TM gap above band 3 of a square photonic crystal of round rods, with plane group p4mm

Light in the plane of an infinite crystal obeys −∇²E = (2πν)² εE, for the field perpendicular to the plane, where ν is 1 over the vacuum wavelength. The cell is spanned by perpendicular vectors of length 1. With centres in fractional coordinates, ε = 12 in discs of radius 0.13 centred at (0, 1/2) and (1/2, 0); ε = 12 in a disc of radius 0.1 centred at (0, 0); and ε = 1 elsewhere. Bound max ν₃(k) and min ν₄(k) over the Brillouin zone.

Bounds, including that on |k|, are rounded outwards (lower ones down, upper ones up). So are the percentages that bound gap/midgap, which come from the printed bounds on ν.

Wave vectors are listed in the reciprocal basis, so exp(2πi G·r) is periodic for integers G = (h, j), and |G|² = h² + j². The discs fill f = 2×π×0.13² ≈ 0.1062 and π×0.1² ≈ 0.03142 of the cell. So ε has mean 2.514 and Fourier coefficients 11 × Σ f F S, where F = 2J₁(x)/x at x = 2π|G| × radius, and S is the mean of exp(−2πi G·r) over the centres. These are the first few, with each entry calculated from unrounded values:

G | G² | x | F | S | coefficient
(1, 0) | 1 | 0.82, 0.63 | 0.919, 0.951 | 0, 1 | 0.329
(1, 1) | 2 | 1.16, 0.89 | 0.842, 0.904 | −1, 1 | −0.671
(2, 0) | 4 | 1.63, 1.26 | 0.702, 0.815 | 1, 1 | 1.101
(2, 1) | 5 | 1.83, 1.40 | 0.637, 0.773 | 0, 1 | 0.267
(2, 2) | 8 | 2.31, 1.78 | 0.466, 0.654 | 1, 1 | 0.770
(3, 0) | 9 | 2.45, 1.88 | 0.415, 0.617 | 0, 1 | 0.213
(3, 1) | 10 | 2.58, 1.99 | 0.368, 0.581 | −1, 1 | −0.229

Write [g] for a function's matrix in the kept plane waves. Ritz's method, with [ε], gives upper bounds. By Cauchy–Schwarz, multiplication by a positive g is at least the operator that is [1/g]⁻¹ on those waves and 0 on the rest. Apply that to g = c − ε, with a constant c > 12. The omitted waves then decouple and see ε = c. So replacing [ε] by c − [1/g]⁻¹ gives lower bounds, so long as each omitted wave has |k + G|² ≥ cν².

Symmetry and time reversal leave 1/8 of the zone, a triangle with corners Γ = (0, 0), X = (1/2, 0) and M = (1/2, 1/2). There |k| ≤ 0.7072, so c = (least omitted |G| − 0.7072)²/0.79², rounded down, serves up to ν = 0.79. Where a coarse search puts the edges:

waves | next G² | c | ν₃ at Γ | ν₄ at M | time
13 | 5 | 3.74 | ≤ 0.547, no lower bound | ≤ 0.644, no lower bound | 4 ms
45 | 16 | 17.3 | [0.478, 0.513] | [0.576, 0.626] | 12 ms
137 | 45 | 57.7 | [0.5052, 0.5098] | [0.6145, 0.6187] | 40 ms
349 | 113 | 157 | [0.50852, 0.50941] | [0.61735, 0.61821] | 0.3 s

With 349 waves, the symmetry points and corners have:

k | vacuum ν² | ν₃ | ν₄
Γ | 0, 1 (×4) | [0.508, 0.510] | [0.738, 0.741]
X | 1/4 (×2), 5/4 (×4) | [0.488, 0.490] | [0.699, 0.701]
M | 1/2 (×4) | [0.409, 0.411] | [0.617, 0.619]

The quadratic form is convex in k. So on a triangle, the top Ritz value in the centre's three lowest states is greatest at a corner, and bounds ν₃ from above. Five triangles give ν₃ ≤ 0.5179:

corners | its ν there
Γ, (1/4, 0), (1/8, 1/8) | 0.5179, 0.5011, 0.5026
(1/8, 1/8), (1/4, 0), (1/4, 1/4) | 0.5018, 0.5060, 0.4796
(1/4, 0), X, (1/4, 1/4) | 0.5013, 0.4990, 0.4878
(1/4, 1/4), X, (1/2, 1/4) | 0.4820, 0.5084, 0.4639
(1/4, 1/4), (1/2, 1/4), M | 0.4821, 0.4640, 0.4181

For ν₄, take the lower-bound form, replace it by its tangent in k at the centre, and add a large penalty, of rank three, on its own three lowest states there. The least eigenvalue is then at most ν₄², and concave in k, so it's least at a corner. Five triangles give ν₄ ≥ 0.6090:

corners | its ν there
Γ, X, (1/4, 1/4) | 0.7007, 0.6572, 0.6676
(1/4, 1/4), X, (1/2, 1/4) | 0.6585, 0.6839, 0.6468
(1/4, 1/4), (1/2, 1/4), (3/8, 3/8) | 0.6724, 0.6414, 0.6331
(3/8, 3/8), (1/2, 1/4), (1/2, 3/8) | 0.6305, 0.6487, 0.6254
(3/8, 3/8), (1/2, 3/8), M | 0.6308, 0.6250, 0.6090

Now bisect the worst cell repeatedly, each half keeping its parent's bound if that is better.

triangles | max ν₃ ≤ | min ν₄ ≥ | gap/midgap ≥ | time
1 + 1 | 0.5600 | 0.5110 | not proved | 87 ms
5 + 5 | 0.5179 | 0.6090 | 16.1% | 0.5 s
20 + 20 | 0.5095 | 0.6173 | 19.1% | 2.2 s

So 0.5095 < ν < 0.6173 has no TM mode. Conversely ν₃ ≥ 0.50852 at Γ and ν₄ ≤ 0.61821 at M, which encloses both edges and limits the ratio to 19.5%. Before rounding, the cutoff's uncertainty in those two levels makes up nearly all of the enclosures' combined width. Those two Ritz states hold 91% and 37% of their electric energy where ε = 12.

TE modes fill this gap: band 2 runs from below 0.454 at X to above 0.746 at Γ.

With 145 waves and other sizes:

radius | max ν₃ | min ν₄
0.115, 0.085 | [0.546, 0.555] | [0.646, 0.652]
0.125, 0.095 | [0.516, 0.524] | [0.624, 0.631]
0.135, 0.105 | [0.490, 0.498] | [0.599, 0.607]
0.145, 0.115 | [0.469, 0.475] | [0.574, 0.582]

Raising ε anywhere lowers every frequency, so 0.555 < ν < 0.574 stays free of TM modes even if each radius errs independently by up to 0.015.